Adding strictly correlated electrons to 9 sites of a Lieb lattice

A finite lattice model has any number of electrons, at most one per site. The sites are A (1,0), B (0,1), C (1,1), D (1,2), E (0,3), F (1,3), G (2,3), H (3,3), J (1,4):

    A
  B C
    D
  E F G H
    J

The Coulomb pair energy 36/r is rounded to w = 36, 25, 18, 16, 13, 12, 11, 10, 9 at squared distances r² = 1, 2, 4, 5, 8, 9, 10, 13, 16. For 0 ≤ x ≤ 0.9 the mean occupations are ρ = A x, B 0.1 + x, C 0.5, D 0.9, E 0.45, F 0.7, G 0.9, H 0.5, J 0.45. A plan is a mixture of configurations (lists of occupied sites) with these means, and V(x) is the least mean repulsion of any plan.

The pair energies are
   B  C  D  E  F  G  H  J
A 25 36 18 11 12 11 10  9
B    36 25 18 16 13 10 11
C       36 16 18 16 13 12
D          25 36 25 16 18
E             36 18 12 25
F                36 18 36
G                   36 25
H                      16

Lower bounds. For a potential u on the sites, let c be the least of repulsion minus summed u over the 512 configurations. Averaging over a plan gives V(x) ≥ c + Σ u_i ρ_i(x), a line of slope u_A + u_B. Each u below is optimal at the stated x, and a configuration that attains c is in brackets.
1. At x = 0, u = (50, 64, 81, 119, 90, 131, 119, 81, 90) has c = 185 − 468 = −283 (ADEGJ) and Σuρ = 474.3 + 114x, so V ≥ 191.3 + 114x.
2. At x = 0.9, u = (110, 128, 152, 160, 118, 157, 141, 100, 109) has c = 429 − 918 = −489 (ABCDEGJ) and Σuρ = 621.75 + 238x, so V ≥ 132.75 + 238x.
3. Lines 1 and 2 cross at x ≈ 0.47, where u = (76, 93, 112, 133, 102, 144, 129, 90, 98) has c = 307 − 665 = −358 (ABDFGH) and Σuρ = 536.9 + 169x, so V ≥ 178.9 + 169x.
4. Lines 1 and 3 cross at x ≈ 0.23, where u = (68, 81, 99, 122, 92, 133, 120, 82, 90) has c = 217 − 524 = −307 (ABDFG) and Σuρ = 491.4 + 149x, so V ≥ 184.4 + 149x.
5. Lines 2 and 3 cross at x ≈ 0.67, where u = (85, 102, 126, 143, 107, 146, 131, 91, 100) has c = 277 − 668 = −391 (ABDEGJ) and Σuρ = 560.65 + 187x, so V ≥ 169.65 + 187x.
6. Lines 1 and 4 cross at x ≈ 0.20, where u = (52, 65, 83, 122, 92, 133, 120, 82, 90) has c = 228 − 519 = −291 (ADEFG) and Σuρ = 481.8 + 117x, so V ≥ 190.8 + 117x.
7. Lines 3 and 4 cross at x ≈ 0.28, where u = (76, 89, 108, 131, 100, 142, 129, 90, 98) has c = 307 − 657 = −350 (ABDFGH) and Σuρ = 530.4 + 165x, so V ≥ 180.4 + 165x.
8. Lines 3 and 5 cross at x ≈ 0.51, where u = (85, 98, 125, 138, 103, 145, 130, 90, 99) has c = 307 − 686 = −379 (ABDFGH) and Σuρ = 550.9 + 183x, so V ≥ 171.9 + 183x.
9. Lines 2 and 5 cross at x ≈ 0.72, where u = (98, 116, 140, 147, 110, 149, 133, 92, 101) has c = 318 − 746 = −428 (ABCEFG) and Σuρ = 578.85 + 214x, so V ≥ 150.85 + 214x.
10. Lines 1 and 6 cross at x ≈ 0.17, where u = (51, 64, 82, 121, 91, 132, 120, 82, 90) has c = 185 − 473 = −288 (ADEGJ) and Σuρ = 479.15 + 115x, so V ≥ 191.15 + 115x.
11. Lines 3 and 7 cross at x ≈ 0.38, where u = (76, 91, 110, 133, 102, 144, 129, 90, 98) has c = 307 − 663 = −356 (ABDFGH) and Σuρ = 535.7 + 167x, so V ≥ 179.7 + 167x.
12. Lines 5 and 8 cross at x ≈ 0.56, where u = (85, 101, 125, 141, 106, 145, 130, 90, 99) has c = 277 − 662 = −385 (ABDEGJ) and Σuρ = 555.25 + 186x, so V ≥ 170.25 + 186x.
13. Lines 5 and 9 cross at x ≈ 0.70, where u = (87, 104, 128, 145, 109, 148, 131, 91, 100) has c = 325 − 724 = −399 (ABDEFG) and Σuρ = 565.95 + 191x, so V ≥ 166.95 + 191x.
14. Lines 2 and 9 cross at x ≈ 0.75, where u = (109, 127, 151, 158, 117, 156, 140, 99, 108) has c = 359 − 841 = −482 (ABCDFG) and Σuρ = 616.35 + 236x, so V ≥ 134.35 + 236x.

Upper bounds. At both ends, and wherever the highest line changes, a plan attains it:
x = 0: 0.3 CDEGJ + 0.3 DFGH + 0.1 BDFHJ + 0.1 CDFG + 0.1 CEFGH + 0.05 DEFG + 0.05 DFGJ costs 0.3·216 + 0.3·167 + 0.1·202 + 0.1·167 + 0.1·219 + 0.05·176 + 0.05·176 = 191.3.
Lines 1 and 10, x = 0.15: 0.25 BDFGH + 0.2 CDEGJ + 0.1 ADEGJ + 0.1 CDFG + 0.1 CDFHJ + 0.1 CEFGH + 0.05 ADFGJ + 0.05 DEFG + 0.05 DFGH costs 0.25·231 + 0.2·216 + 0.1·185 + 0.1·167 + 0.1·219 + 0.1·219 + 0.05·226 + 0.05·176 + 0.05·167 = 208.4.
Lines 10 and 6, x = 0.35/2 = 0.175: 0.275 BDFGH + 0.2 CDEGJ + 0.1 ADEGJ + 0.1 CDFG + 0.1 CDFHJ + 0.1 CEFGH + 0.05 ADFGJ + 0.05 DEFG + 0.025 ADFGH costs 0.275·231 + 0.2·216 + 0.1·185 + 0.1·167 + 0.1·219 + 0.1·219 + 0.05·226 + 0.05·176 + 0.025·218 = 211.275.
Lines 6 and 4, x = 6.4/32 = 0.2: 0.3 BDFGH + 0.2 CDEGJ + 0.1 ADEGJ + 0.1 CDFG + 0.1 CDFHJ + 0.1 CEFGH + 0.05 ADEFG + 0.05 ADFGJ costs 0.3·231 + 0.2·216 + 0.1·185 + 0.1·167 + 0.1·219 + 0.1·219 + 0.05·228 + 0.05·226 = 214.2.
Lines 4 and 7, x = 4/16 = 0.25: 0.3 CDEGJ + 0.25 BDFGH + 0.1 ABDFG + 0.1 CDFHJ + 0.1 CEFGH + 0.05 ADEFG + 0.05 ADFGH + 0.05 ADFGJ costs 0.3·216 + 0.25·231 + 0.1·217 + 0.1·219 + 0.1·219 + 0.05·228 + 0.05·218 + 0.05·226 = 221.65.
Lines 7 and 11, x = 0.7/2 = 0.35: 0.3 CDEGJ + 0.15 BDFGH + 0.1 ABDFG + 0.1 ABDFGH + 0.1 ABDFHJ + 0.1 CEFGH + 0.05 ADEFG + 0.05 CDFGH + 0.05 CDFGJ costs 0.3·216 + 0.15·231 + 0.1·217 + 0.1·307 + 0.1·276 + 0.1·219 + 0.05·228 + 0.05·250 + 0.05·258 = 238.15.
Lines 11 and 3, x = 0.8/2 = 0.4: 0.3 CDEGJ + 0.2 ABDFGH + 0.1 ABDFG + 0.1 ABDFHJ + 0.1 BDFGH + 0.1 CEFGH + 0.05 CDEFG + 0.05 CDFGJ costs 0.3·216 + 0.2·307 + 0.1·217 + 0.1·276 + 0.1·231 + 0.1·219 + 0.05·262 + 0.05·258 = 246.5.
Lines 3 and 8, x = 7/14 = 0.5: 0.3 ABDFGH + 0.3 CDEGJ + 0.1 ABDFG + 0.1 ABDFHJ + 0.1 BCEFGH + 0.05 CDEFG + 0.05 CDFGJ costs 0.3·307 + 0.3·216 + 0.1·217 + 0.1·276 + 0.1·312 + 0.05·262 + 0.05·258 = 263.4.
Lines 8 and 12, x = 1.65/3 = 0.55: 0.3 ABDFGH + 0.25 CDEGJ + 0.1 ABDFHJ + 0.1 BCEFGH + 0.05 ABDFG + 0.05 ABDFGJ + 0.05 ACDEGJ + 0.05 BCDFG + 0.05 CDEFG costs 0.3·307 + 0.25·216 + 0.1·276 + 0.1·312 + 0.05·217 + 0.05·316 + 0.05·301 + 0.05·257 + 0.05·262 = 272.55.
Lines 12 and 5, x = 0.6: 0.3 ABDFGH + 0.15 CDEGJ + 0.1 ABDFHJ + 0.1 ACDEGJ + 0.1 BCDFG + 0.1 BCEFGH + 0.05 ABDEGJ + 0.05 ABDFGJ + 0.05 CDEFG costs 0.3·307 + 0.15·216 + 0.1·276 + 0.1·301 + 0.1·257 + 0.1·312 + 0.05·277 + 0.05·316 + 0.05·262 = 281.85.
Lines 5 and 13, x = 2.7/4 = 0.675: 0.3 ABDFGH + 0.175 ACDEGJ + 0.125 ABDEGJ + 0.1 BCDFG + 0.1 BCEFGH + 0.075 BCDFHJ + 0.05 ABDFGJ + 0.05 CDEFG + 0.025 ABDFHJ costs 0.3·307 + 0.175·301 + 0.125·277 + 0.1·257 + 0.1·312 + 0.075·317 + 0.05·316 + 0.05·262 + 0.025·276 = 295.875.
Lines 13 and 9, x = 16.1/23 = 0.7: 0.3 ABDFGH + 0.2 ACDEGJ + 0.1 ABDEGJ + 0.1 BCDFG + 0.1 BCDFHJ + 0.1 BCEFGH + 0.05 ABDEFG + 0.05 ABDFGJ costs 0.3·307 + 0.2·301 + 0.1·277 + 0.1·257 + 0.1·317 + 0.1·312 + 0.05·325 + 0.05·316 = 300.65.
Lines 9 and 14, x = 16.5/22 = 0.75: 0.4 ABDFGH + 0.15 ACDEGJ + 0.15 BCDEGJ + 0.1 ABCEFG + 0.1 BCDFHJ + 0.05 ABDEFG + 0.05 ABDFGJ costs 0.4·307 + 0.15·301 + 0.15·319 + 0.1·318 + 0.1·317 + 0.05·325 + 0.05·316 = 311.35.
Lines 14 and 2, x = 1.6/2 = 0.8: 0.3 ABDFGH + 0.1 ABCDFG + 0.1 ABCEFGH + 0.1 ABDEGJ + 0.1 ACDEGJ + 0.1 BCDEGJ + 0.1 BCDFHJ + 0.05 ABDEFG + 0.05 ABDFGJ costs 0.3·307 + 0.1·359 + 0.1·417 + 0.1·277 + 0.1·301 + 0.1·319 + 0.1·317 + 0.05·325 + 0.05·316 = 323.15.
x = 0.9: 0.3 ABDFGH + 0.1 ABCDEGJ + 0.1 ABCDFG + 0.1 ABCDFHJ + 0.1 ABCEFGH + 0.1 ABDEGJ + 0.1 BCDEGJ + 0.05 ABDEFG + 0.05 ABDFGJ costs 0.3·307 + 0.1·429 + 0.1·359 + 0.1·427 + 0.1·417 + 0.1·277 + 0.1·319 + 0.05·325 + 0.05·316 = 346.95.
Mixing neighbouring plans attains it in between, so V is exact throughout. Its greatest sag below its end-to-end chord is 14.37, and relative to that the largest gap was 94% with 2 lines, 19% with 3 or 4, 5.1% with 5 to 8 and 0.64% with 9 to 13.

At a kink two potentials are optimal, so their difference stops a combination of counts n from fluctuating:
x | slope | in every optimal plan
0.15 | 114 → 115 | 2n(D) + n(ACEFGH) = 5
0.175 | 115 → 117 | n(ABCDEF) = 3
0.2 | 117 → 149 | n(ABC) = 1
0.25 | 149 → 165 | 9n(CDFG) + 8n(ABEHJ) = 43
0.35 | 165 → 167 | n(BCDEF) = 3
0.4 | 167 → 169 | n(BC) = 1
0.5 | 169 → 183 | 13n(C) + 9n(A) + 5n(BD) + n(EFGJ) = 21, and also n(AC) = 1
0.55 | 183 → 186 | n(BDE) = 2
0.6 | 186 → 187 | 2n(D) + n(BCEFGHJ) = 6
0.675 | 187 → 191 | n(ABCDEF) = 4
0.7 | 191 → 214 | 12n(BC) + 11n(A) + 2n(DG) + n(EFHJ) = 29, and also n(ABC) = 2
0.75 | 214 → 236 | 11n(ABCD) + 7n(EFGHJ) = 54
0.8 | 236 → 238 | 2n(D) + n(ABCEFGHJ) = 7
For any bias b between 117 and 149, V(x) − bx is least at x = 0.2. Of the slope's overall rise of 124, the kinks where the total number is sharp carry 16 at x = 0.25 (five electrons) and 22 at x = 0.75 (six electrons).